Building Bazley's bound for ¹Σ⁺, ³Σ⁺ and ³Π in LiHe₂H⁶⁺ (line, R = 2 bohr)

Two electrons move in the continuum around fixed nuclei: He(1), He(2), Li and H lie on a line in that order, with spacing R, where R = 2. In atomic units Ĥ = h₁ + h₂ + 1/r₁₂, with h = −∇²/2 − 2/r_He(1) − 2/r_He(2) − 3/r_Li − 1/r_H. Energies omit the nuclear repulsion, 3/2 + 4/2 + 6/2 + 2/4 + 6/4 + 2/6 ≈ 8.833. The point group is C∞v, of whose rotations about the z axis only multiples of 45° are used to sort the states. In each of the sectors ¹Σ⁺ (totally symmetric), ³Σ⁺ and ³Π (transforming like x), the levels are E₀ ≤ E₁ ≤ …, with each multiplet counted once. Which configurations carry the lower bound on E₀?

Bounds are rounded outwards (lower ones down, upper ones up). Gaps and percentages come from the printed numbers.

The states of h below −1.54 are counted by the eigenvalues above 1 of its Birman–Schwinger kernel. Expanding that in 2024 Sturmians, with a bound on the rest, shows that eigenvalue number 25 is at most 0.956, so there are only 24: 10×σ + 5×π + 2×δ. Gaussian orbitals |i⟩ approximate those, and 6×σ + 2×π more, marked °, allow for correlation. Bounds on their residuals prove h ≥ Σ eᵢ|i⟩⟨i| − 1.54(1 − P), where P projects on all 34. These are the main ones used below, with their radius about the centre of charge, their mean inverse distance from each kind of centre (which shows where they sit) and their e:

orbital | √⟨r²⟩ | ⟨1/r_He(1)⟩ | ⟨1/r_He(2)⟩ | ⟨1/r_Li⟩ | ⟨1/r_H⟩ | e
1σ | 1.35 | 0.25 | 0.51 | 2.99 | 0.49 | −6.510
2σ | 1.17 | 0.53 | 1.98 | 0.54 | 0.25 | −4.753
3σ | 2.67 | 1.91 | 0.61 | 0.30 | 0.18 | −3.910
4σ | 2.40 | 0.30 | 0.53 | 0.79 | 0.81 | −3.042
1π | 1.8 | 0.30 | 0.58 | 0.75 | 0.37 | −3.016
5σ | 2.1 | 0.35 | 0.64 | 0.87 | 0.48 | −2.841
2π | 2.2 | 0.44 | 0.61 | 0.52 | 0.31 | −2.521
6σ | 2.5 | 0.54 | 0.65 | 0.41 | 0.35 | −2.368
3π | 2.9 | 0.49 | 0.45 | 0.40 | 0.32 | −2.005
4π | 3.2 | 0.28 | 0.35 | 0.45 | 0.30 | −1.771
9σ | 3.9 | 0.23 | 0.32 | 0.44 | 0.41 | −1.669
10σ | 3.1 | 0.50 | 0.42 | 0.45 | 0.26 | −1.603
11σ° | 2.6 | 0.56 | 0.78 | 0.71 | 0.33 | −1.227
7π° | 2.4 | 0.29 | 0.65 | 0.99 | 0.35 | −0.818
13σ° | 2.1 | 0.65 | 1.75 | 0.83 | 0.32 | −0.778
14σ° | 2.6 | 0.47 | 0.77 | 1.83 | 0.43 | −0.552
16σ° | 3.1 | 2.20 | 0.46 | 0.78 | 0.37 | −0.311

Without repulsion a configuration has its bare energy, the sum of its e. A state with an electron outside P is only known to lie above −6.510 − 1.54 = −8.050, a ceiling on every bound from these orbitals. Bazley's projection restores part of the repulsion: by Cauchy–Schwarz, 1/r₁₂ is at least the operator that is (Q r₁₂ Q)⁻¹ on a set Q of configurations and 0 elsewhere, so that replacement lowers every level. A bound is set either by an eigenvalue of the matrix inside Q or by something left outside. Q starts from the lowest configuration. Each later step adds the lowest one outside if that holds the bound down, and otherwise the one that gains most at that step. The first few give a certificate: with their bare energies D on a diagonal and a rounded matrix M ≥ Q r₁₂ Q, completing squares in D + M⁻¹ − x leaves as many negative ones as there are eigenvalues below x. That is done with the exact M⁻¹ and shown rounded, without terms under 0.0005, and rounding M and x can leave it a little below the table's row for the same configurations. The conclusions use each table's last row, and not these short certificates.

¹Σ⁺ has 16·17/2 (σ⊗σ) + 7·8/2 (π⊗π) + 2·3/2 (δ⊗δ) = 167 configurations. From above, 256 correlated Gaussians give −11.3326, which leaves 1.6874 to recover from bare (1σ)².

added to Q | its bare energy | bound set by | E₀ ≥ | recovered
(1σ)² | −6.510 − 6.510 = −13.020 | Q's matrix | −11.664 | 80.4%
1σ 5σ | −6.510 − 2.841 = −9.351 | Q's matrix | −11.630 | 82.4%
1σ 14σ° | −6.510 − 0.552 = −7.062 | Q's matrix | −11.614 | 83.3%
1σ 9σ | −6.510 − 1.669 = −8.179 | Q's matrix | −11.602 | 84.0%
1σ 16σ° | −6.510 − 0.311 = −6.821 | Q's matrix | −11.592 | 84.6%
1σ 10σ | −6.510 − 1.603 = −8.113 | Q's matrix | −11.580 | 85.3%
1σ 13σ° | −6.510 − 0.778 = −7.288 | Q's matrix | −11.571 | 85.9%
all 167 |  | Q's matrix | −11.470 | 91.9%

For the first three, with x = −11.616:

rows of M | rows of M⁻¹, to four decimals | diagonal of D + M⁻¹ − x
0.738  −0.206  −0.114 | 1.4162  0.1663  0.0959 | 0.0122
−0.206  1.882  −0.221 | 0.1663  0.5576  0.0688 | 2.8226
−0.114  −0.221  2.066 | 0.0959  0.0688  0.4967 | 5.0507

The quadratic form is about 5.051(v₃ + 0.019v₁ + 0.014v₂)² + 2.822(v₂ + 0.058v₁)² + 0.0008v₁². Outside Q nothing is below 1σ 2σ at −11.263, so E₀ ≥ −11.616, against the table's −11.614.

³Σ⁺ has 16·15/2 (σ⊗σ) + 7·6/2 (π⊗π) + 2·1/2 (δ⊗δ) = 142 configurations. From above, 256 correlated Gaussians give −10.7629, which leaves 0.5001 to recover from bare 1σ 2σ.

added to Q | its bare energy | bound set by | E₀ ≥ | recovered
1σ 2σ | −6.510 − 4.753 = −11.263 | Q's matrix | −10.801 | 92.4%
1σ 3σ | −6.510 − 3.910 = −10.420 | Q's matrix | −10.795 | 93.6%
2σ 4σ | −4.753 − 3.042 = −7.795 | Q's matrix | −10.791 | 94.4%
1σ 6σ | −6.510 − 2.368 = −8.878 | Q's matrix | −10.787 | 95.2%
1σ 4σ | −6.510 − 3.042 = −9.552 | Q's matrix | −10.785 | 95.6%
1σ 5σ | −6.510 − 2.841 = −9.351 | Q's matrix | −10.783 | 96.0%
1σ 11σ° | −6.510 − 1.227 = −7.737 | Q's matrix | −10.781 | 96.4%
all 142 |  | Q's matrix | −10.773 | 98.0%

For the first three, with x = −10.793:

rows of M | rows of M⁻¹, to four decimals | diagonal of D + M⁻¹ − x
2.17  −0.43  −0.24 | 0.4759  0.0541  0.0394 | 0.0059
−0.43  3.79  −0.01 | 0.0541  0.2700  0.0054 | 0.6430
−0.24  −0.01  2.91 | 0.0394  0.0054  0.3469 | 3.3449

The quadratic form is about 3.345(v₃ + 0.012v₁ + 0.002v₂)² + 0.643(v₂ + 0.084v₁)² + 0.0009v₁². Outside Q nothing is below 1σ 4σ at −9.552, so E₀ ≥ −10.793, against the table's −10.791.

³Π has 16·7 (σ⊗π) + 7·2 (π⊗δ) = 126 configurations. From above, 256 correlated Gaussians give −8.9224, which leaves 0.6036 to recover from bare 1σ 1π.

added to Q | its bare energy | bound set by | E₀ ≥ | recovered
1σ 1π | −6.510 − 3.016 = −9.526 | 1σ 2π | −9.031 | 82.0%
1σ 2π | −6.510 − 2.521 = −9.031 | Q's matrix | −8.966 | 92.8%
1σ 4π | −6.510 − 1.771 = −8.281 | Q's matrix | −8.958 | 94.1%
1σ 7π° | −6.510 − 0.818 = −7.328 | Q's matrix | −8.953 | 94.9%
1σ 3π | −6.510 − 2.005 = −8.515 | Q's matrix | −8.950 | 95.4%
1π 5σ | −3.016 − 2.841 = −5.857 | Q's matrix | −8.948 | 95.8%
2σ 2π | −4.753 − 2.521 = −7.274 | Q's matrix | −8.948 | 95.8%
all 126 |  | Q's matrix | −8.934 | 98.1%

For the first three, with x = −8.959:

rows of M | rows of M⁻¹, to four decimals | diagonal of D + M⁻¹ − x
1.768  −0.457  −0.355 | 0.6112  0.1148  0.0794 | 0.0442
−0.457  2.592  −0.231 | 0.1148  0.4100  0.0442 | 0.3380
−0.355  −0.231  3.066 | 0.0794  0.0442  0.3387 | 1.0167

The quadratic form is about 1.017(v₃ + 0.078v₁ + 0.043v₂)² + 0.336(v₂ + 0.331v₁)² + 0.0011v₁². Outside Q nothing is below 1σ 3π at −8.515, so E₀ ≥ −8.959, against the table's −8.958.

Taking out of the full Q every configuration with an orbital of one symmetry lowers the bounds by:

orbitals | ¹Σ⁺ | ³Σ⁺ | ³Π
σ | 1.550 (to bare (1σ)²) | 0.490 (to bare 1σ 2σ) | 0.592 (to bare 1σ 1π)
π | 0.031 | 0.001 | 0.592 (to bare 1σ 1π)
δ | under 0.001 | under 0.001 | 0.002

The full bounds took 23 s. In the vector that attains each (uncertified), the slack comes from the projected repulsion and from replacing h by e. Those two parts reach from the unrounded bound up to that vector's own true energy, and so need not add up to the gap to the Gaussians' upper bound. That gap is also given relative to the ionization energy (the ion's ground energy, from a separate trial function, less this level's upper bound: −6.507 + 11.332 = 4.825 for ¹Σ⁺, −6.507 + 10.762 = 4.255 for ³Σ⁺, −6.507 + 8.922 = 2.415 for ³Π).

sector | leading weights | true − projected repulsion | ⟨h₁ + h₂⟩ − bare | gap
¹Σ⁺ | (1σ)² 0.958, 1σ 2σ 0.027, 1σ 5σ 0.0082 | 1.5836 − 1.4365 = 0.1471 | 0.0117 | 0.1374 (2.8%)
³Σ⁺ | 1σ 2σ 0.986, 1σ 3σ 0.011, 1σ 4σ 0.00068 | 0.4793 − 0.4762 = 0.0031 | 0.0066 | 0.0101 (0.24%)
³Π | 1σ 1π 0.870, 1σ 2π 0.118, 1σ 4π 0.0062 | 0.5269 − 0.5180 = 0.0089 | 0.0051 | 0.0116 (0.48%)